LiBe⁶⁺ at a bond length of 0.25: bounding the mean of (2z² − x² − y²)/2 from both sides by a moment bootstrap

An electron moves around two fixed nuclei on the z axis: A, of charge 4, at z = −0.125, and B, of charge 3, at z = 0.125. Its distances are a from A and b from B. E is the ground-state energy. In atomic units, without the constant Coulomb energy between A and B,
  H = −∇²/2 + V, with V = −4/a − 3/b.
Take it as known from a trial state that E ≤ −18.6758. The trial state's other means are not bounds, however. The task is to bound the mean of (2z² − x² − y²)/2 in the exact state, without a basis set.

Use the prolate spheroidal coordinates λ = 4(a + b) and μ = 4(a − b), and let p = λ² − μ², so that λ ≥ 1, −1 ≤ μ ≤ 1 and V = 8μ/p − 56λ/p. The lowest state is unique and has no nodes, so it is a function of λ and μ. With Δ = ∇²,
  |∇λ|² = 64(λ² − 1)/p, |∇μ|² = 64(1 − μ²)/p, ∇λ·∇μ = 0, Δλ = 128λ/p, Δμ = −128μ/p.
The quantity to bound is the mean of O = 1/128 − λ²/128 − μ²/128 + 3λ²μ²/128. In the trial state, which comes from a large variational calculation, this mean is about 0.0063 (computed).

Let ψ be the lowest state, ⟨X⟩ the mean of X with weight |ψ|², and g = ∇ ln ψ. For any function f, ⟨f(H − E)⟩ = 0, which after integrating by parts reads
  ⟨f|g|²/2 + f(V − E) − Δf/4⟩ = 0.
For any vector field Y, integrating by parts gives
  ⟨Y·g + div Y/2⟩ = 0,
where div(h∇v) = ∇h·∇v + hΔv. Here Y and ∇f must stay bounded near the charges, have no jumps, and grow at most like a power, so that no boundary term is left. The bootstrap keeps a few of these identities, forgets that they come from a wave function, and allows any probability distribution of the configuration and of g that satisfies them. The bound is the most extreme mean of any allowed distribution. An identity that this distribution already satisfies can't improve it alone. One that it violates may not either, if other distributions tie with it. To prove a bound, add the identities with multipliers, so that f and Y become sums. Completing the square in g gives
  ⟨f(V − E) − Δf/4 + div Y/2 − |Y|²/(2f)⟩ ≤ 0, provided that f ≥ 0.
As f ≥ 0, this stays true with E raised to −18.6758. Call the function in these brackets U. Then if O + U ≥ C everywhere, ⟨O⟩ ≥ C, and if O − U ≤ C everywhere, ⟨O⟩ ≤ C. “Proved” means that this was verified rigorously for all configurations by Bernstein subdivision. Proved bounds are rounded outwards. Limits are for ε → 0⁺, and a vanishing probability can still add to a mean that is large there. The distributions are rounded, so they meet even the kept identities only to within about 3% of their terms.

Each round scans a list of 27 simple identities (26 for the upper bound) for single additions, taking each f with its matching Y. It also looks for groups, by adding all the identities up to some degree and, if they gain, dropping the least useful in turn. It sets aside additions that gain too little, are numerically doubtful, or would bring more than 6 new identities or 14 in all. Of the rest it keeps the one with the largest estimate of ln(old gap/new gap)/(n + 1), even if another has a better bound. Here n is the number of identities added, and the gap is to the trial state's mean of O. Any other additions shown are picked afterwards, and only if their bounds are worse and don't nearly tie. The tests on the distributions also come afterwards, and play no part in the choice.

First the lower bound. Start with (1) and (2):
  (1) f = 1: ⟨|g|²⟩/2 + 8⟨μ/p⟩ − 56⟨λ/p⟩ − E = 0.
  (2) Y = ∇λ: ⟨∇λ·g⟩ + 64⟨λ/p⟩ = 0.
No bound is found with these alone, so the search first adds (3) and (4):
  (3) f = λ²: ⟨λ²|g|²⟩/2 + 32⟨1/p⟩ − 96⟨λ²/p⟩ − 56⟨λ³/p⟩ + 8⟨λ²μ/p⟩ − E⟨λ²⟩ = 0.
  (4) Y = λ²∇λ: ⟨λ²∇λ·g⟩ + 128⟨λ³/p⟩ − 64⟨λ/p⟩ = 0.
With f = 0.00067λ² − 0.00006 and Y = (0.0012 + 0.0003λ²)∇λ, ⟨O⟩ ≥ −0.064 is proved.
The allowed distribution with the smallest ⟨O⟩ is about this one (computed), which no wave function has:
  probability 0.62 at λ = 4, μ = 0 (in the midplane), with g = −0.563∇λ
  probability 0.38 at λ = 1.25, μ = −1 (on the axis, 0.031 from A), with g = −1.69∇λ
  probability 0.1ε² at λ = 1/ε + 1, μ = 0 (far away, in the midplane), with g = −0.448∇λ

Round 1. Some of the candidate identities, tested on this distribution with E = −18.6758:
  (5) Y = ∇μ: ⟨∇μ·g⟩ − 64⟨μ/p⟩ = 0.
    Here the left side is 0 + 43.2 ≈ 43.2.
  (6) f = μ: ⟨μ|g|²⟩/2 + 32⟨μ/p⟩ − 56⟨λμ/p⟩ + 8⟨μ²/p⟩ − E⟨μ⟩ = 0.
    Here the left side is −34.7 − 21.6 + 47.3 + 5.4 − 7.1 ≈ −10.7.
  (7) Y = μ∇λ: ⟨μ∇λ·g⟩ + 64⟨λμ/p⟩ = 0.
    Here the left side is 41.1 − 54.0 ≈ −12.9.
  (8) Y = λμ²∇λ: ⟨λμ²∇λ·g⟩ + 96⟨λ²μ²/p⟩ − 32⟨μ²/p⟩ = 0.
    Here the left side is −51 + 101 − 22 ≈ 28.
Adding identities to those kept so far would give (computed):
  (5): ⟨O⟩ ≥ −0.059
  (6) and (7): ⟨O⟩ ≥ −0.060
  (8): ⟨O⟩ ≥ −0.043
Keep (8). With f = 0.0042 + 0.00066λ² and Y = (0.003 + 0.0003λ² + 0.0023λμ²)∇λ, ⟨O⟩ ≥ −0.045 is proved.
The allowed distribution with the smallest ⟨O⟩ is about this one (computed), which no wave function has:
  probability 0.941 at λ = 2.14, μ = −0.06 (0.26 from A), with g = −0.608∇λ
  probability 0.059 at λ = 2.4, μ = −1 (on the axis, 0.18 from A), with g = −1.28∇λ
  probability 2.9ε² at λ = 1/ε + 1, μ = 0 (far away, in the midplane), with g = −0.455∇λ
  probability 0.15ε at λ = 1, μ = ε − 1 (at A), with g = −1.15∇λ

Round 2. Some of the candidate identities, tested on this distribution with E = −18.6758:
  (5) as above.
    Here the left side is 0 + 6.38 ≈ 6.38.
  (9) Y = λ∇λ: ⟨λ∇λ·g⟩ + 96⟨λ²/p⟩ − 32⟨1/p⟩ = 0.
    Here the left side is −73 + 104 − 9 ≈ 22.
  (10) Y = λμ∇μ: ⟨λμ∇μ·g⟩ + 32⟨λ/p⟩ − 96⟨λμ²/p⟩ = 0.
    Here the left side is 0 + 17.4 − 10.2 ≈ 7.2.
  (11) Y = λ∇μ: ⟨λ∇μ·g⟩ − 64⟨λμ/p⟩ = 0.
    Here the left side is 0 + 8.39 ≈ 8.39.
  (12) Y = μ∇μ: ⟨μ∇μ·g⟩ + 32⟨1/p⟩ − 96⟨μ²/p⟩ = 0.
    Here the left side is 0 + 9.38 − 8.46 ≈ 0.92.
  (7) as above.
    Here the left side is 6.55 − 8.39 ≈ −1.84.
Adding identities to those kept so far would give (computed):
  (10): ⟨O⟩ ≥ −0.042
  (11): ⟨O⟩ ≥ −0.040
  (5), (9) and (12): ⟨O⟩ ≥ −0.021
  (5): ⟨O⟩ ≥ −0.037
  (7): ⟨O⟩ ≥ −0.042
Keep (5), (9) and (12). Leaving one of them out would give, for example (computed):
  (5) and (9) alone: ⟨O⟩ ≥ −0.030
  (5) and (12) alone: ⟨O⟩ ≥ −0.035
With f = 0.0667 + 0.00117λ² and Y = (0.045 + 0.002λ + 0.0006λ² + 0.003λμ²)∇λ + (0.0085 − 0.01μ)∇μ, ⟨O⟩ ≥ −0.023 is proved.

Round 3. Some of the candidate identities:
  (13) f = λ: ⟨λ|g|²⟩/2 − 32⟨λ/p⟩ − 56⟨λ²/p⟩ + 8⟨λμ/p⟩ − E⟨λ⟩ = 0.
Adding identities to those kept so far would give (computed):
  (13): ⟨O⟩ ≥ −0.0199
  (11): ⟨O⟩ ≥ −0.0192
  (10): ⟨O⟩ ≥ −0.0130
Keep (10). With f = 0.0474 + 0.000673λ² and Y = (0.0315 + 0.0014λ + 0.0002λ² + 0.0026λμ²)∇λ + (0.0064 − 0.01μ + 0.0025λμ)∇μ, ⟨O⟩ ≥ −0.0138 is proved.
The allowed distribution with the smallest ⟨O⟩ is about this one (computed), which no wave function has:
  probability 0.512 at λ = 1.54, μ = −0.31 (0.15 from A), with g = −0.704∇λ − 0.17∇μ
  probability 0.25 at λ = 4.3, μ = 0 (in the midplane), with g = −0.689∇λ − 0.11∇μ
  probability 0.2 at λ = 2.73, μ = −1 (on the axis, 0.22 from A), with g = −0.838∇λ − 0.18∇μ
  probability 0.038 at λ = 1.26, μ = 1 (on the axis, 0.033 from B), with g = −0.76∇λ + 0.0093∇μ

Round 4. Some of the candidate identities, tested on this distribution with E = −18.6758:
  (11) as above.
    Here the left side is −3.82 + 7.07 ≈ 3.25.
  (14) Y = μ²∇λ: ⟨μ²∇λ·g⟩ + 64⟨λμ²/p⟩ = 0.
    Here the left side is −13.9 + 12.8 ≈ −1.1.
  (15) Y = μ²∇μ: ⟨μ²∇μ·g⟩ + 64⟨μ/p⟩ − 128⟨μ³/p⟩ = 0.
    Here the left side is −0.21 − 2.31 − 3.45 ≈ −5.97.
  (16) f = λμ: ⟨λμ|g|²⟩/2 + 8⟨λμ²/p⟩ − 56⟨λ²μ/p⟩ − E⟨λμ⟩ = 0.
    Here the left side is −13.8 + 1.6 + 16.4 − 13.9 ≈ −9.7.
  (17) Y = λμ∇λ: ⟨λμ∇λ·g⟩ + 96⟨λ²μ/p⟩ − 32⟨μ/p⟩ = 0.
    Here the left side is 33.6 − 28.2 + 1.2 ≈ 6.6.
  (7) as above.
    Here the left side is 13.2 − 7.1 ≈ 6.1.
Adding identities to those kept so far would give (computed):
  (11): ⟨O⟩ ≥ −0.0124
  (14) and (15): ⟨O⟩ ≥ −0.0062
  (16) and (17): ⟨O⟩ ≥ −0.0115
  (15): ⟨O⟩ ≥ −0.0092
  (14): ⟨O⟩ ≥ −0.0095
  (7): ⟨O⟩ ≥ −0.0127
Keep (14) and (15). With f = 0.06686 + 0.00047λ² and Y = (0.0472 + 0.0009λ + 0.00008λ² − 0.007μ² + 0.0044λμ²)∇λ + (0.0092 − 0.024μ + 0.009λμ − 0.0007μ²)∇μ, ⟨O⟩ ≥ −0.0068 is proved.

Now the upper bound. Start with (1) and (2).
No bound is found with these alone, so the search first adds (18) and (19):
  (18) f = λ³: ⟨λ³|g|²⟩/2 + 96⟨λ/p⟩ − 192⟨λ³/p⟩ − 56⟨λ⁴/p⟩ + 8⟨λ³μ/p⟩ − E⟨λ³⟩ = 0.
  (19) Y = λ³∇λ: ⟨λ³∇λ·g⟩ + 160⟨λ⁴/p⟩ − 96⟨λ²/p⟩ = 0.
With f = 0.0004λ³ − 0.0002 and Y = (0.0005 + 0.0003λ³)∇λ, ⟨O⟩ ≤ 0.182 is proved.

Round 1. Some of the candidate identities:
  (20) f = λμ²: ⟨λμ²|g|²⟩/2 − 32⟨λ/p⟩ + 64⟨λμ²/p⟩ − 56⟨λ²μ²/p⟩ + 8⟨λμ³/p⟩ − E⟨λμ²⟩ = 0.
Adding identities to those kept so far would give (computed):
  (12): ⟨O⟩ ≤ 0.139
  (8) and (20): ⟨O⟩ ≤ 0.070
  (11): no gain (meaning under about 1% of what is left to gain)
  (7): no gain
  (5): no gain
Keep (8) and (20). Leaving one of them out would give, for example (computed):
  (20) alone: ⟨O⟩ ≤ 0.090
  (8) alone: ⟨O⟩ ≤ 0.157
With f = 0.0011 + 0.000211λ³ + 0.003λμ² and Y = (0.002 + 0.00016λ³ + 0.001λμ²)∇λ, ⟨O⟩ ≤ 0.072 is proved.
The allowed distribution with the largest ⟨O⟩ is about this one (computed), which no wave function has:
  probability 0.685 at λ = 1.72, μ = −0.04 (0.21 from A), with g = −1.29∇λ
  probability 0.31 at λ = 3.86, μ = −1 (on the axis, 0.36 from A), with g = −0.607∇λ
  probability 0.005 at λ = 10.4, μ = 1 (on the axis, 1.2 from B), with g = −0.713∇λ
  probability 0.52ε at λ = 1, μ = ε − 1 (at A), with g = −0.733∇λ

Round 2. Some of the candidate identities, tested on this distribution with E = −18.6758:
  (7) as above.
    Here the left side is 13.3 − 23.1 ≈ −9.8.
  (12) as above.
    Here the left side is 0 + 16.4 − 27.1 ≈ −10.7.
  (5) as above.
    Here the left side is 0 + 18.7 ≈ 18.7.
  (6) as above.
    Here the left side is −4.5 − 9.3 + 20.2 + 2.3 − 6.2 ≈ 2.5.
  (13) as above.
    Here the left side is 56.5 − 23.8 − 71.8 − 2.9 + 45.3 ≈ 3.3.
  (21) f = μ²: ⟨μ²|g|²⟩/2 − 32⟨1/p⟩ + 96⟨μ²/p⟩ − 56⟨λμ²/p⟩ + 8⟨μ³/p⟩ − E⟨μ²⟩ = 0.
    Here the left side is 3.8 − 16.4 + 27.1 − 19.4 − 2.3 + 5.9 ≈ −1.3.
  (14) as above.
    Here the left side is −12.3 + 22.2 ≈ 9.9.
Adding identities to those kept so far would give (computed):
  (7): ⟨O⟩ ≤ 0.065
  (12): ⟨O⟩ ≤ 0.065
  (6) and (7): ⟨O⟩ ≤ 0.063
  (5), (12) and (13): ⟨O⟩ ≤ 0.026
  (14) and (21): ⟨O⟩ ≤ 0.059
Keep (5), (12) and (13). Leaving one of them out would give, for example (computed):
  (5) and (12) alone: ⟨O⟩ ≤ 0.056
  (5) and (13) alone: ⟨O⟩ ≤ 0.056
With f = 0.04695 − 0.0037λ + 0.000265λ³ + 0.0027λμ² and Y = (0.03 + 0.0002λ³ − 0.00095λμ²)∇λ + (0.006 − 0.009μ)∇μ, ⟨O⟩ ≤ 0.0265 is proved.
The allowed distribution with the largest ⟨O⟩ is about this one (computed), which no wave function has:
  probability 0.44 at λ = 2.78, μ = −0.06 (0.34 from A), with g = −0.809∇λ − 0.15∇μ
  probability 0.35 at λ = 1.38, μ = −0.51 (0.11 from A), with g = −0.694∇λ − 0.243∇μ
  probability 0.11 at λ = 1.6, μ = 1 (on the axis, 0.075 from B), with g = −0.631∇λ + 0.065∇μ
  probability 0.1 at λ = 5.2, μ = −1 (on the axis, 0.53 from A), with g = −0.673∇λ − 0.19∇μ

Round 3. Some of the candidate identities, tested on this distribution with E = −18.6758:
  (21) as above.
    Here the left side is 3.7 − 11.0 + 12.5 − 11.7 + 0.3 + 5.7 ≈ −0.5.
  (14) as above.
    Here the left side is −11.0 + 13.4 ≈ 2.4.
  (6) as above.
    Here the left side is −2.20 − 1.45 + 3.72 + 1.04 − 3.64 ≈ −2.53.
  (7) as above.
    Here the left side is 5.42 − 4.25 ≈ 1.17.
Adding identities to those kept so far would give (computed):
  (14) and (21): ⟨O⟩ ≤ 0.0189
  (6) and (7): ⟨O⟩ ≤ 0.0222
  (7): no gain
Keep (14) and (21). Leaving one of them out would give, for example (computed):
  (21) alone: ⟨O⟩ ≤ 0.0229
  (14) alone: ⟨O⟩ ≤ 0.0214
With f = 0.04602 − 0.0038λ − 0.007μ² + 0.000144λ³ + 0.00726λμ² and Y = (0.02774 + 0.003μ² + 0.0001λ³ + 0.0009λμ²)∇λ + (0.006 − 0.008μ)∇μ, ⟨O⟩ ≤ 0.0194 is proved.
The allowed distribution with the largest ⟨O⟩ is about this one (computed), which no wave function has:
  probability 0.481 at λ = 1.52, μ = −0.33 (0.15 from A), with g = −0.694∇λ − 0.21∇μ
  probability 0.25 at λ = 3.6, μ = 0 (in the midplane), with g = −0.83∇λ − 0.15∇μ
  probability 0.19 at λ = 2.62, μ = −1 (on the axis, 0.20 from A), with g = −0.689∇λ − 0.276∇μ
  probability 0.044 at λ = 5.8, μ = −1 (on the axis, 0.60 from A), with g = −0.636∇λ − 0.16∇μ
  probability 0.035 at λ = 1.25, μ = 1 (on the axis, 0.031 from B), with g = −0.735∇λ + 0.046∇μ

Round 4. Some of the candidate identities, tested on this distribution with E = −18.6758:
  (15) as above.
    Here the left side is −0.28 − 2.79 − 2.64 ≈ −5.71.
  (22) f = μ³: ⟨μ³|g|²⟩/2 − 96⟨μ/p⟩ + 192⟨μ³/p⟩ − 56⟨λμ³/p⟩ + 8⟨μ⁴/p⟩ − E⟨μ³⟩ = 0.
    Here the left side is −3.02 + 4.19 + 3.96 + 1.50 + 0.79 − 4.04 ≈ 3.38.
  (23) Y = μ³∇λ: ⟨μ³∇λ·g⟩ + 64⟨λμ³/p⟩ = 0.
    Here the left side is 8.98 − 1.72 ≈ 7.26.
  (17) as above.
    Here the left side is 36.7 − 32.4 + 1.4 ≈ 5.7.
  (7) as above.
    Here the left side is 12.7 − 8.0 ≈ 4.7.
  (9) as above.
    Here the left side is −98 + 107 − 11 ≈ −2.
Adding identities to those kept so far would give (computed):
  (15): ⟨O⟩ ≤ 0.0171
  (22) and (23): ⟨O⟩ ≤ 0.0153
  (17): ⟨O⟩ ≤ 0.0186
  (7): ⟨O⟩ ≤ 0.0177
  (9): ⟨O⟩ ≤ 0.0186
Keep (22) and (23). Leaving one of them out would give, for example (computed):
  (22) alone: ⟨O⟩ ≤ 0.0182
  (23) alone: ⟨O⟩ ≤ 0.0165
With f = 0.05088 − 0.004λ − 0.01μ² + 0.000124λ³ + 0.00892λμ² + 0.0002μ³ and Y = (0.0304 + 0.003μ² + 0.00008λ³ + 0.00195λμ² + 0.0005μ³)∇λ + (0.0066 − 0.0087μ)∇μ, ⟨O⟩ ≤ 0.0156 is proved.

Together, −0.0068 ≤ ⟨O⟩ ≤ 0.0156.